A ladder of bounds on the lowest ¹Ag, ³Bu and ¹Bu levels of Li₂H₂⁶⁺ (R × 5R/4 rectangle, R = 1.25 bohr)

Two electrons move in the continuum around fixed nuclei: Li(1), H(1), Li(2) and H(2) go round a rectangle, whose side Li(1)–H(1) is R and whose side H(1)–Li(2) is 5R/4, where R = 1.25. In atomic units Ĥ = h₁ + h₂ + 1/r₁₂, with h = −∇²/2 − 3/r_Li(1) − 1/r_H(1) − 3/r_Li(2) − 1/r_H(2). Energies omit the nuclear repulsion, 2·3/1.25 + 2·3/1.5625 + 1/2.001 + 9/2.001 ≈ 13.638. The point group is C2h, with Li(1) at (1.00, 0, 0), H(1) at (0.22, 0.98, 0), Li(2) at (−1.00, 0, 0) and H(2) at (−0.22, −0.98, 0). In each of the sectors ¹Ag (totally symmetric), ³Bu (transforming like x) and ¹Bu, the levels are E₀ ≤ E₁ ≤ …, with each multiplet counted once. Enclose E₀.

Bounds are rounded outwards (lower ones and ρ down, upper ones up). Percentage gaps come from the printed numbers.

The simplest bound unites the centres. With the hydrogen-like g_A = −∇²/2 − 8/r_A, h = (3/8)g_Li(1) + (1/8)g_H(1) + (3/8)g_Li(2) + (1/8)g_H(2), so dropping the repulsion and filling each g's shells gives at least −64 for singlets (1s²) and −40 for triplets (1s 2s). The states of h below −1.58 are counted by the eigenvalues above 1 of its Birman–Schwinger kernel. Expanding that in 2024 Sturmians, with a bound on the rest, shows that eigenvalue number 28 is at most 0.981, so there are only 27: 9×ag + 9×bu + 5×au + 4×bg. Gaussian orbitals |i⟩ approximate those, and 3×bu + au + 3×ag + bg more allow for correlation. Bounds on their residuals prove h ≥ Σ eᵢ|i⟩⟨i| − 1.58(1 − P), where P projects on all 35. These are the main ones used below, with their radius about the centre of charge, their mean inverse distance from each kind of centre (which shows where they sit) and their e:

orbital | √⟨r²⟩ | ⟨1/r_Li(1)⟩ | ⟨1/r_H(1)⟩ | e
1ag | 1.06 | 1.66 | 0.78 | −7.638
1bu | 1.12 | 1.80 | 0.73 | −7.368
2ag | 1.15 | 1.05 | 0.99 | −4.634
2bu | 1.29 | 0.75 | 1.08 | −4.564
3ag | 1.7 | 0.71 | 0.73 | −3.420

¹Ag has 12·13/2 (ag⊗ag) + 12·13/2 (bu⊗bu) + 6·7/2 (au⊗au) + 5·6/2 (bg⊗bg) = 192 configurations. ³Bu has 12·12 (ag⊗bu) + 6·5 (au⊗bg) = 174 configurations. ¹Bu has 12·12 (ag⊗bu) + 6·5 (au⊗bg) = 174 configurations. Without repulsion a configuration has its bare energy, the sum of its e. A state with an electron outside P is only known to lie above −7.638 − 1.58 = −9.218, a ceiling on every bound from these orbitals. Bazley's projection restores part of the repulsion: by Cauchy–Schwarz, 1/r₁₂ is at least the operator that is (Q r₁₂ Q)⁻¹ on a set Q of configurations and 0 elsewhere, so that replacement lowers every level.

Alone in Q, a configuration is lifted by 1/⟨r₁₂⟩, which is less than its true ⟨1/r₁₂⟩, while the others stay at their bare energies. The lowest few are:

sector | configuration | bare | ⟨r₁₂⟩ | bare + 1/⟨r₁₂⟩ | ⟨1/r₁₂⟩
¹Ag | (1ag)² | −7.638 − 7.638 = −15.276 | 1.326 | −14.52 | 1.16
¹Ag | (1bu)² | −7.368 − 7.368 = −14.736 | 1.374 | −14.01 | 1.24
¹Ag | 1ag 2ag | −7.638 − 4.634 = −12.272 | 1.396 | −11.56 | 1.04
¹Ag | 1bu 2bu | −7.368 − 4.564 = −11.932 | 1.598 | −11.31 | 0.768
³Bu | 1ag 1bu | −7.638 − 7.368 = −15.006 | 1.959 | −14.50 | 0.545
³Bu | 1ag 2bu | −7.638 − 4.564 = −12.202 | 1.637 | −11.59 | 0.701
³Bu | 1bu 2ag | −7.368 − 4.634 = −12.002 | 1.583 | −11.37 | 0.752
³Bu | 1bu 3ag | −7.368 − 3.420 = −10.788 | 1.918 | −10.27 | 0.650
¹Bu | 1ag 1bu | −7.638 − 7.368 = −15.006 | 0.7468 | −13.67 | 1.83
¹Bu | 1ag 2bu | −7.638 − 4.564 = −12.202 | 1.495 | −11.53 | 0.832
¹Bu | 1bu 2ag | −7.368 − 4.634 = −12.002 | 1.370 | −11.27 | 1.02
¹Bu | 1bu 3ag | −7.368 − 3.420 = −10.788 | 1.838 | −10.24 | 0.738

With Q made of all configurations of the lowest orbitals (35 s in all), each sector's first two levels are bounded as follows:

orbitals | size of Q in ¹Ag | E₀ ≥ | E₁ ≥ | size of Q in ³Bu | E₀ ≥ | E₁ ≥ | size of Q in ¹Bu | E₀ ≥ | E₁ ≥
1 | 1 | −14.736 | −14.522 | 0 | −15.006 | −12.202 | 0 | −15.006 | −12.202
2 | 2 | −14.566 | −13.591 | 1 | −14.496 | −12.202 | 1 | −13.668 | −12.202
3 | 4 | −14.563 | −13.541 | 2 | −14.486 | −12.202 | 2 | −13.626 | −12.202
4 | 6 | −14.562 | −13.538 | 4 | −14.486 | −11.593 | 4 | −13.625 | −11.525
6 | 10 | −14.555 | −13.534 | 6 | −14.482 | −11.581 | 6 | −13.622 | −11.515
9 | 18 | −14.550 | −13.509 | 13 | −14.477 | −11.571 | 13 | −13.594 | −11.508
13 | 34 | −14.549 | −13.503 | 27 | −14.477 | −11.562 | 27 | −13.586 | −11.492
27 | 115 | −14.546 | −13.485 | 101 | −14.474 | −11.556 | 101 | −13.568 | −11.485
31 | 152 | −14.542 | −13.463 | 134 | −14.472 | −11.553 | 134 | −13.545 | −11.482
35 | 192 | −14.537 | −13.397 | 174 | −14.469 | −11.549 | 174 | −13.474 | −11.478

For a normalized ψ of K symmetrized correlated Gaussians, λ = ⟨Ĥ⟩ is an upper bound and r = (Ĥ − λ)ψ is the residual. If λ < ρ ≤ E₁, then (Ĥ − E₀)(Ĥ − ρ) ≥ 0, which gives Temple's E₀ ≥ λ − ‖r‖²/(ρ − λ). Even with half its kinetic energy, h is certified to stay above −14. So with T the electrons' kinetic energy and any s > 0, Ĥ + c ≥ (T + s)/2 for c = 28 + s/2. Dividing the product by Ĥ + c discounts the residual's short wavelengths, and gives the weighted bound E₀ ≥ λ − μ(ρ + c)/(ρ − λ) for a certified μ ≥ 2⟨r|(T + s)⁻¹|r⟩. Both norms are rounded up far enough to cover the rounding of λ.

¹Ag has ρ = −13.397, s = 5 and c = 30.5:

K | λ | ‖r‖² | μ | Temple's bound | weighted bound | seconds
4 | −14.435 | 28.3 | 0.141 | −41.7 | −16.759 | 0.3
8 | −14.496 | 18.1 | 0.0428 | −31.0 | −15.163 | 0.6
16 | −14.512 | 7.85 | 0.0108 | −21.56 | −14.678 | 1.3
32 | −14.5170 | 4.04 | 0.00185 | −18.13 | −14.5453 | 3.0
64 | −14.51779 | 1.70 | 0.000245 | −16.04 | −14.52153 | 8.8
128 | −14.517880 | 0.715 | 2.64×10⁻⁵ | −15.156 | −14.518283 | 28
256 | −14.5178890 | 0.354 | 3.50×10⁻⁶ | −14.834 | −14.5179425 | 110

In the last row ρ − λ = 1.1208890, so the weighted bound subtracts 3.50×10⁻⁶·17.103/1.1208890 ≤ 0.0000535.

³Bu has ρ = −11.549, s = 5 and c = 30.5:

K | λ | ‖r‖² | μ | Temple's bound | weighted bound | seconds
4 | −14.401 | 28.8 | 0.116 | −24.5 | −15.172 | 0.2
8 | −14.445 | 13.7 | 0.0187 | −19.18 | −14.568 | 0.5
16 | −14.4531 | 6.34 | 0.00431 | −16.64 | −14.4813 | 1.3
32 | −14.45479 | 3.31 | 0.000755 | −15.60 | −14.45972 | 3.0
64 | −14.455076 | 1.22 | 8.40×10⁻⁵ | −14.875 | −14.455624 | 8.7
128 | −14.4551056 | 0.637 | 1.08×10⁻⁵ | −14.675 | −14.4551761 | 29
256 | −14.45510923 | 0.333 | 1.51×10⁻⁶ | −14.570 | −14.45511908 | 110

In the last row ρ − λ = 2.90610923, so the weighted bound subtracts 1.51×10⁻⁶·18.951/2.90610923 ≤ 0.00000985.

¹Bu has ρ = −11.478, s = 5 and c = 30.5:

K | λ | ‖r‖² | μ | Temple's bound | weighted bound | seconds
4 | −13.253 | 22.7 | 0.130 | −26.1 | −14.647 | 0.3
8 | −13.296 | 14.3 | 0.0437 | −21.17 | −13.754 | 0.6
16 | −13.317 | 8.05 | 0.0129 | −17.70 | −13.451 | 1.3
32 | −13.3227 | 3.69 | 0.00254 | −15.33 | −13.3489 | 3.0
64 | −13.32359 | 1.84 | 0.000351 | −14.321 | −13.32721 | 8.7
128 | −13.323717 | 0.937 | 4.29×10⁻⁵ | −13.832 | −13.324160 | 28
256 | −13.3237313 | 0.310 | 5.73×10⁻⁶ | −13.492 | −13.3237904 | 100

In the last row ρ − λ = 1.8457313, so the weighted bound subtracts 5.73×10⁻⁶·19.022/1.8457313 ≤ 0.0000591.

Here are the lower bounds together. In brackets is each one's gap to the best upper bound, relative to the ionization energy (the ion's ground energy, from a separate trial function, less this level's upper bound: −7.633 + 14.517 = 6.884 for ¹Ag, −7.633 + 14.455 = 6.822 for ³Bu, −7.633 + 13.323 = 5.690 for ¹Bu).

method | ¹Ag | ³Bu | ¹Bu
united centres | −64 (719%) | −40 (374%) | −64 (891%)
bare | −15.276 (11%) | −15.006 (8.1%) | −15.006 (30%)
Bazley, one configuration | −14.736 (3.2%) | −14.496 (0.60%) | −13.668 (6.1%)
Bazley, 35 orbitals | −14.537 (0.28%) | −14.469 (0.20%) | −13.474 (2.6%)
Temple | −14.834 (4.6%) | −14.570 (1.7%) | −13.492 (3.0%)
weighted | −14.5179425 (0.00078%) | −14.45511908 (0.00014%) | −13.3237904 (0.0010%)
E₀ ∈ | [−14.5179425, −14.5178890] | [−14.45511908, −14.45510923] | [−13.3237904, −13.3237313]

³Bu − ¹Ag is in [0.06276992, 0.06283327], and the first row whose bound on ³Bu proves that order is "Bazley, one configuration". ¹Bu − ¹Ag is in [1.1940986, 1.1942112], and the first row whose bound on ¹Bu proves that order is "Bazley, one configuration". Adding at least 13.637 for the centres puts ¹Ag above −0.881, at least 8.119 above separated ground-state Li²⁺ + Li²⁺ + H⁺ + H⁺ (−9/2 − 9/2 = −9). Adding at least 13.637 for the centres puts ³Bu above −0.819, at least 8.181 above separated ground-state Li²⁺ + Li²⁺ + H⁺ + H⁺. The lowest triplet is ³Bu, as the same methods give ³Ag ≥ −11.543, ³Au ≥ −11.000 and ³Bg ≥ −10.737. The last trial functions have these means, which are not bounds (Σ runs over the electrons, and equivalent centres are averaged):

state | kinetic energy | r₁₂ | 1/r₁₂ | Σ1/r_Li(1) | Σ1/r_H(1)
¹Ag | 8.392 | 1.91 | 0.590 | 3.410 | 1.521
³Bu | 8.900 | 1.99 | 0.534 | 3.482 | 1.497
¹Bu | 7.215 | 0.892 | 1.513 | 3.160 | 1.547